Dicke model of 50 + 2 qubits with a diamagnetic term

Qubits with Pauli matrices X, Y, Z form groups of N = 50 and 2, and Σₛ sums over group s. They couple to an untruncated mode through q = a + a† and yₛ = ΣₛXᵢ/√Nₛ. In units of a's quantum,
H = a†a + 0.25Σ₁Zᵢ + 0.75Σ₂Zᵢ + 0.1q² + 0.4qy₁ + 0.4qy₂.
Enclose the ground energy E over all spin sectors, and ⟨q²⟩.

Bounds are rounded outwards (lower ones down, upper ones up), and product states' energies are rounded up. Gaps come from the printed numbers.

With |A|² = A†A, a†a = |a − a†|²/4 + q²/4 − 1/2, so the commuting coordinates x = (q, y₁, y₂) have the potential xᵀKx/4, with K = [1.4, 0.8, 0.8; 0.8, 0, 0; 0.8, 0, 0]. The qubits' splittings are Δ = 0.5, 1.5. If each group were an oscillator (Holstein–Primakoff), the squared frequencies would be the eigenvalues of diag(1, 0.5, 1.5)(K + diag(0, 0.5, 1.5)), so z³ − 3.9z² + 2.7825z + 0.1725 = 0 and z ≈ −0.0573, 1.03, 2.93. A negative root means that ⟨X⟩ = 0 is unstable at large N, so there is no estimate. A product state with ⟨X⟩ = 0.514, 0.707, and each mode in its best Gaussian state, gives E ≤ −14.146. Ritz's method on 1488 permutation-symmetric states about ⟨X⟩ = 0 gives E ≤ −14.268, a gain of C ≈ 0.122.

From below, subtract |A|²/4 for one operator A on each mode and each qubit, as if the ground state were a Gaussian in x.
For a: A = (a − a†) + 1.078q + 0.661y₁ + 0.392y₂. Its commutator leaves (1.078 − 1)/2 = 0.039.
For a qubit of group 1: A = −icY + 0.764(X − y₁/√50) + (0.383q + 0.348y₁ − 0.118y₂)/√50. Its own X has the weight 0.764 + (0.348 − 0.764)/50 = 0.75568, so c = 0.5/0.75568 ≈ 0.66166 makes the commutator supply 0.25Z. In the sum over the group, Σ(X − y/√N)² = N − y² and its cross terms cancel, so the group costs 50(c² + 0.764²)/4 ≤ 12.769.
For a qubit of group 2: A = −icY + 1.463(X − y₂/√2) + (0.3q − 0.155y₁ + 1.403y₂)/√2. Its own X has the weight 1.463 + (1.403 − 1.463)/2 = 1.433, so c = 1.5/1.433 ≈ 1.0468, and the cost is 2(c² + 1.463²)/4 ≤ 1.619.
Let W's rows be the linear forms in x that end each A. What is left of K is
K + diag(0, 0.764², 1.463²) − WᵀW = [0.001227, 0.000658, 0.001718; 0.000658, 0.001646, −0.000583; 0.001718, −0.000583, 0.004372].
That is positive semidefinite, with the nonzero pivots 0.0012, 0.0013, 2.2e-4, so E ≥ 0.039 − 12.769 − 1.619 = −14.349.

With more digits, and with parts of W left out:
restriction | lower bound | gap/C | time
no x in the mode's A (adiabatic) | −14.738 | 3.9 | 10 ms
W diagonal | −15.441 | 9.6 | 10 ms
no q in the qubits' A | −14.416 | 1.2 | 10 ms
no y in the mode's A | −14.704 | 3.6 | 10 ms
no restriction | −14.345 | 0.63 | 10 ms

Re-optimized squares give H + 0.05q² ≥ −14.102 and H − 0.05q² ≥ −14.904. Subtracting E ≤ −14.268 and dividing shows 3.32 ≤ ⟨q²⟩ ≤ 12.72 in the ground state, where a's vacuum has 1.

With one thing changed, and C taken afresh in each row:
change | product state's ⟨X⟩ | its energy | oscillator estimate | E | gap/C
mode–qubit couplings × 0.25 | 0, 0 | −13.9083920 | −13.9167510 | [−13.9167446, −13.9167416] | 3.6e-4
× 0.5 | 0, 0 | −13.908392 | −13.944527 | [−13.944383, −13.944324] | 0.0016
× 0.75 | 0, 0 | −13.90839 | −14.00618 | [−14.00465, −14.00392] | 0.0076
× 1.5 | 0.916, 0.967 | −21.129 | unstable | [−21.233, −21.153] | 3.3
× 2 | 0.974, 0.99 | −34.3480 | unstable | [−34.4094, −34.3574] | 5.5
each N × 4 | 0.514, 0.707 | −56.859 | unstable | [−57.060, −56.964] | 0.91
each N × 20 | 0.514, 0.707 | −284.663 | unstable | [−284.865, −284.766] | 0.96